Relaxation rate of the Fredrickson–Andersen chain

In equilibrium the sites of an infinite chain independently hold 0 or 1, with probabilities 9/25 and 16/25. Site i is redrawn at rate 1 if at least one of the sets {i − 1} and {i + 1} holds only 1's, and is frozen otherwise. Bound the generator's gap Δ.

All bounds are rounded outwards (lower ones down, upper ones up). The percentage width comes from the printed bounds.

Minus the generator is H = Σhᵢ, where hᵢ = g(1 − average over site i), and the rate g depends on the context, which is written with a dot for that site. A site with 1 on its right is always mobile, so that string can spread to free any site, and only constants are invariant.

On 2 free sites (in parentheses) between fixed ones, the nonzero blocks of H are
0(00,01,10,11)1 (and 1 more with this spectrum): [[16,−16,0,0], [−9,25,0,−16], [0,0,16,−16], [0,−9,−9,18]]/25, eigenvalues 0, 2/5, 1, 8/5
0(01,10,11)0: [[16,0,−16], [0,16,−16], [−9,−9,18]]/25, eigenvalues 0, 16/25, 34/25
1(00,01,10,11)1: [[32,−16,−16,0], [−9,25,0,−16], [−9,0,25,−16], [0,−9,−9,18]]/25, eigenvalues 0, 1 (×2), 2

On 3 free sites, the nonzero blocks of H are
0(000,001,010,011,100,101,110,111)1 (and 1 more with this spectrum): [[16,−16,0,0,0,0,0,0], [−9,25,0,−16,0,0,0,0], [0,0,32,−16,0,0,−16,0], [0,−9,−9,34,0,0,0,−16], [0,0,0,0,32,−16,−16,0], [0,0,0,0,−9,25,0,−16], [0,0,−9,0,−9,0,34,−16], [0,0,0,−9,0,−9,−9,27]]/25, eigenvalues 0, 0.265, 0.719, 1, 1.24, …
0(001,010,011,100,101,110,111)0: [[16,0,−16,0,0,0,0], [0,32,−16,0,0,−16,0], [−9,−9,34,0,0,0,−16], [0,0,0,16,0,−16,0], [0,0,0,0,16,0,−16], [0,−9,0,−9,0,34,−16], [0,0,−9,0,−9,−9,27]]/25, eigenvalues 0, 2/5, 0.446, 0.869, 1.34, …
1(000,001,010,011,100,101,110,111)1: [[32,−16,0,0,−16,0,0,0], [−9,41,0,−16,0,−16,0,0], [0,0,32,−16,0,0,−16,0], [0,−9,−9,34,0,0,0,−16], [−9,0,0,0,41,−16,−16,0], [0,−9,0,0,−9,34,0,−16], [0,0,−9,0,−9,0,34,−16], [0,0,0,−9,0,−9,−9,27]]/25, characteristic polynomial x(x − 1)²(x − 2)²(625x³ − 3125x² + 4550x − 1888), eigenvalues 0, 0.719, 1 (×2), 1.52, 2 (×2), …

A short certificate, checked exactly, is M = 0.2{h₁,h₂} + 0.6{h₂,h₃} + 0.2{h₃,h₄} + 0.5{h₁,h₃} + 0.5{h₂,h₄} + {h₁,h₄} + ΣᵢΣ_P aᵢ(P) Pᵢ ≥ 0, where h = ΣP, with one projector P for each context:
context | a₁, a₂, a₃, a₄ | 1 − Σa
0·1 | 0.1, 0.4, 0.38, 0.08 | 0.04
1·0 | 0.1, 0.38, 0.4, 0.08 | 0.04
1·1 | 0.1, 0.4, 0.4, 0.06 | 0.04
The anticommutators have total weight 1 at each distance up to 3, as in H², and farther terms commute and have products ≥ 0. So the translates of M add up to at most H² − 0.04H, and Δ ≥ 0.04.

Upper bounds. A test function Σₓe^(ikx)uₓ gives Δ ≤ f/S, its Dirichlet form over its variance, per site. Below, [w] is 1 where the string w occurs and 0 elsewhere. For u = [000000] at k = 0, f sums probability × rate × |change|² over one direction of each move that contributes: 00000(1→0)1 0.002477 × 9/25 × 1; 1(1→0)00000 0.002477 × 9/25 × 1. S is the Fourier sum of the covariances at all distances, and both come from unrounded values. The best few distinct bounds from each length of string, with k the best multiple of π/2 or π/3 for each u:
u | mean | covariance at distance 0, 1, … | k | S | f | Δ ≤
[0] | 9/25 | 144/625 | 0 | 144/625 | 78336/390625 | 544/625
[00] | 81/625 | 0.113, 0.0299 | 0 | 67392/390625 | 41472/390625 | 8/13
[01] | 144/625 | 0.177, −0.0531 | π | 110736/390625 | 119808/390625 | 832/769
[000] | 729/15625 | 0.0445, 0.0146, 0.00387 | 0 | 3977424/48828125 | 373248/9765625 | 160/341
[101] | 0.147 | 0.126, −0.0217, 0.0122 | π | 0.19366 | 0.16232 | 0.839
[0000] | 0.0168 | 0.0165, 0.00576, 0.00189, 0.000502 | 0 | 0.03284 | 0.01376 | 0.420
[00000] | 0.00605 | 0.00601, 0.00214, 0.000747, 0.000246, … | 0 | 0.0124 | 0.00495 | 0.400
[000000] | 0.00218 | 0.00217, 0.000779, 0.000277, 0.0000968, … | 0 | 0.004559 | 0.001783 | 0.392
Optimizing u on 2, 3, 7, 9 sites (2, 4, 64, 256 parameters, 0.3 s) gives Δ ≤ 0.614, 0.410, 0.256, 0.235 at k = 0.

Lower bounds. Let εₘ be the least nonzero level of m consecutive terms with the worst fixed boundary. Terms more than 1 apart commute, so their products are ≥ 0, and ‖h‖ ≤ 1. Squaring the block and adding its translates, as Knabe did, then gives Δ ≥ (mεₘ − 1)/(m − 1). Gosset and Mozgunov's weights j(m + 1 − j) on the terms give (75/77)(ε₈ − 1/15) at m = 8. More flexibly, a semidefinite program makes Σᵢⱼhᵢhⱼ/(m − |i − j|) − γΣhᵢ/m + Y⊗1 − 1⊗Y ≥ 0 on the block, where Y acts on the excited states of m − 1 terms, within each class of strings that they connect. Over all translates Y cancels and only distant products are missing, so H² ≥ γH and Δ ≥ γ.
m | largest matrix | εₘ ≥ | that boundary | Knabe | Gosset–Mozgunov | unknowns in Y | γ | seconds
2 | 4 | 2/5 | 0…1 | none | none | 3 | fails (≈ −0.18) | 0.01
3 | 8 | 0.2646 | 0…1 | none | none | 21 | 0.0616 | 0.02
4 | 16 | 0.2037 | 0…1 | none | 0.00440 | 105 | 0.0895 | 0.03
5 | 32 | 0.1711 | 0…1 | none | 0.0308 | 465 | 0.0931 | 0.09
6 | 64 | 0.1514 | 0…1 | none | 0.0458 | 1953 | 0.0936 | 2
7 | 128 | 0.1385 | 0…1 | none | 0.0551 | 8001 | 0.0937 | 53
8 | 256 | 0.1296 | 0…1 | 0.00525 | 0.0612 | – | not run | 0.2

What mattered at m = 6. Each version of that inequality is limited by a worst block state (uncertified), whose products at distance 0, 1, … add up to about the best γ, in units of its energy. With Y = 0 it has 6, 18, 26, 26, 18, 6% of its energy on successive terms (averaged over degenerate states), whereas Y forces equal shares.
version | % of its energy in the leading contexts | products by distance | γ
Y = 0 | 0·1: 48, 1·0: 48, 1·1: 4 | 1.000, −1.064, 0.057, 0.003, 0.0002, ≈0 | none
no products beyond distance 1 | 0·1: 44.6, 1·0: 44.6, 1·1: 10.8 | 1.000, −1.000 | none
full | 0·1: 48, 1·0: 48, 1·1: 4 | 1.0000, −0.9569, 0.0479, 0.0025, 0.0001, ≈0 | 0.0936

So 0.0937 ≤ Δ ≤ 0.235, a width of 60% of the upper bound.